Free energy of the six-state Potts antiferromagnet on the triangular lattice

The infinite triangular lattice has a site at each integer (x,y). Bonds join sites that differ by (1,0), (0,1) or (1,−1). Each site has one of the colours a, b, c, d, e, f, and δᵢⱼ is 1 for equal colours and 0 otherwise. The Boltzmann weight has a factor (1/8)^δᵢⱼ for each bond. Z sums these weights on a box of N sites with free boundaries. Bound p = lim (ln Z)/N, which is −βf per site.

Bounds are rounded outwards (lower ones down, upper ones up). Gaps and percentages come from the printed numbers, unless stated otherwise.

Label sublattices by x − y mod 3, and give the states a, b, c, d, e, f independent probabilities (29/52, 7/52, 7/52, 1/52, 1/52, 7/52) on sublattice 0; (1/52, 7/52, 7/52, 29/52, 1/52, 7/52) on sublattice 1; (1/52, 7/52, 7/52, 1/52, 29/52, 7/52) on sublattice 2. By Gibbs–Bogoliubov, p is at least any state's entropy plus its mean log weight, here 1.28748 + 0.22855 ln(1/8), so p ≥ 0.8122.

Order the sites by y, then x, and write the weight as a product of one factor W per site, which depends on that site and on a few earlier ones, its shield. Summing over the last site turns its W into a number R(shield), and so on backwards, so each site multiplies Z by between min R and max R. Moving a positive factor from some sites in one W to their translates in another leaves p unchanged, and can make R more even. Site 0 is the origin, and its shield is the first k of 1, 2, … = (−1,0), (1,−1), (0,−1), (2,−1), (3,−1), (−2,0), (4,−1), (−3,0). Shield states are listed up to permuting the colours.

With nothing moved, only the sites that interact with site 0 matter.
W = (1/8)^(δ₀₁ + δ₀₂ + δ₀₃), so R(aaa) = 1/512 + 5 = 2561/512, R(aab) = R(aba) = R(abb) = 1/64 + 1/8 + 4 = 265/64, R(abc) = 3×1/8 + 3 = 27/8.
Hence 27/8 ≤ e^p ≤ 2561/512, and 1.216 ≤ p ≤ 1.610.

At k = 3, move factors from 2,3 to 0,1.
W = (1/8)^(δ₀₁ + δ₀₂ + δ₀₃) · (11/9)^(δ₀₁ − δ₂₃), so R(aaa) = 0.0020 + 5×0.8182 = 4.093, R(aab) = R(aba) = 0.019 + 0.125 + 4 = 4.144, R(abb) = 0.1250 + 0.0128 + 4×0.8182 ≈ 3.411, R(abc) = 0.153 + 2×0.125 + 3 = 3.403.
Hence, rounding outwards, 3.402 ≤ e^p ≤ 4.145, and 1.224 ≤ p ≤ 1.422.

At k = 4, move factors from 1,2 to 0,4; 1,3 to 0,2 and 2,3 to 0,1.
W = (1/8)^(δ₀₁ + δ₀₂ + δ₀₃) · (17/15)^(δ₀₁ + δ₀₂ + δ₀₄ − δ₁₂ − δ₁₃ − δ₂₃), so R(aaaa) = 3.437, R(aaab) = 3.528, R(aaba) = 3.660, R(aabb) = R(abaa) = R(abbb) = 3.672, R(aabc) = 3.775, R(abab) = R(abba) = 3.687, R(abac) = R(abbc) = 0.0156 + 0.1250 + 1 + 3×0.8824 ≈ 3.788, R(abca) = R(abcb) = 3.427, R(abcc) = 3×0.1417 + 3 ≈ 3.425, R(abcd) = 3.542.
Hence, rounding outwards, 3.425 ≤ e^p ≤ 3.788, and 1.231 ≤ p ≤ 1.332.

Next, arbitrary moved factors are optimized for each side separately, the lower one by a local search. The upper bound is then the Markov entropy decomposition, which replaces the entropy per site by that of a site given its shield. Gaps are relative to Δ = p − 0.7520, the gain over uniformly random states, which is 0.519 at the midpoint of the best bounds.
k | shield states | p ≥ | p ≤ | gap/Δ | time
3 | 5 | 1.231 | 1.422 | 37% | 0.07 s
4 | 15 | 1.239 | 1.287 | 9.2% | 0.07 s
5 | 52 | 1.239 | 1.286 | 9.1% | 0.1 s
6 | 203 | 1.2679 | 1.2759 | 1.5% | 0.2 s
7 | 876 | 1.2683 | 1.2759 | 1.5% | 0.5 s
8 | 4,111 | 1.2697 | 1.2715 | 0.35% | 4 s

Adding (−2,0) at k = 6 divides the gap by 5.9, while adding (3,−1) at k = 5 removes 2.1% of it. The Bethe approximation, 1.3189, lies 9.1% of Δ above the best upper bound. At k = 6, the upper bound is 1.610 with nothing moved, no better with one-site factors, 1.2802 with pairs, 1.2777 with triples and 1.2759 with four-site factors, as with all factors. Leaving one site that doesn't interact with site 0 out of the k = 6 shield raises the unrounded upper bound by these shares of Δ: (2,−1) 27%, (3,−1) 0.58%, (−2,0) 1.8%.

The local distribution that attains the k = 8 upper bound has, uncertified, ⟨δᵢⱼ⟩ = 0.033, against 0.076 in the product state. With the weight (1/8)^(δᵢⱼ) changed to w^(δᵢⱼ), w = 5/44 gives p ≤ 1.2626 and w = 11/80 gives p ≤ 1.2813. As p is convex in ln w, with slope 3⟨δᵢⱼ⟩, chords to p ≥ 1.2697 prove 0.024 ≤ ⟨δᵢⱼ⟩ ≤ 0.041, averaged over bonds. For the entropy s = p − 3⟨δᵢⱼ⟩ ln(1/8) that means 1.41 ≤ s ≤ 1.53, out of ln 6 = 1.792.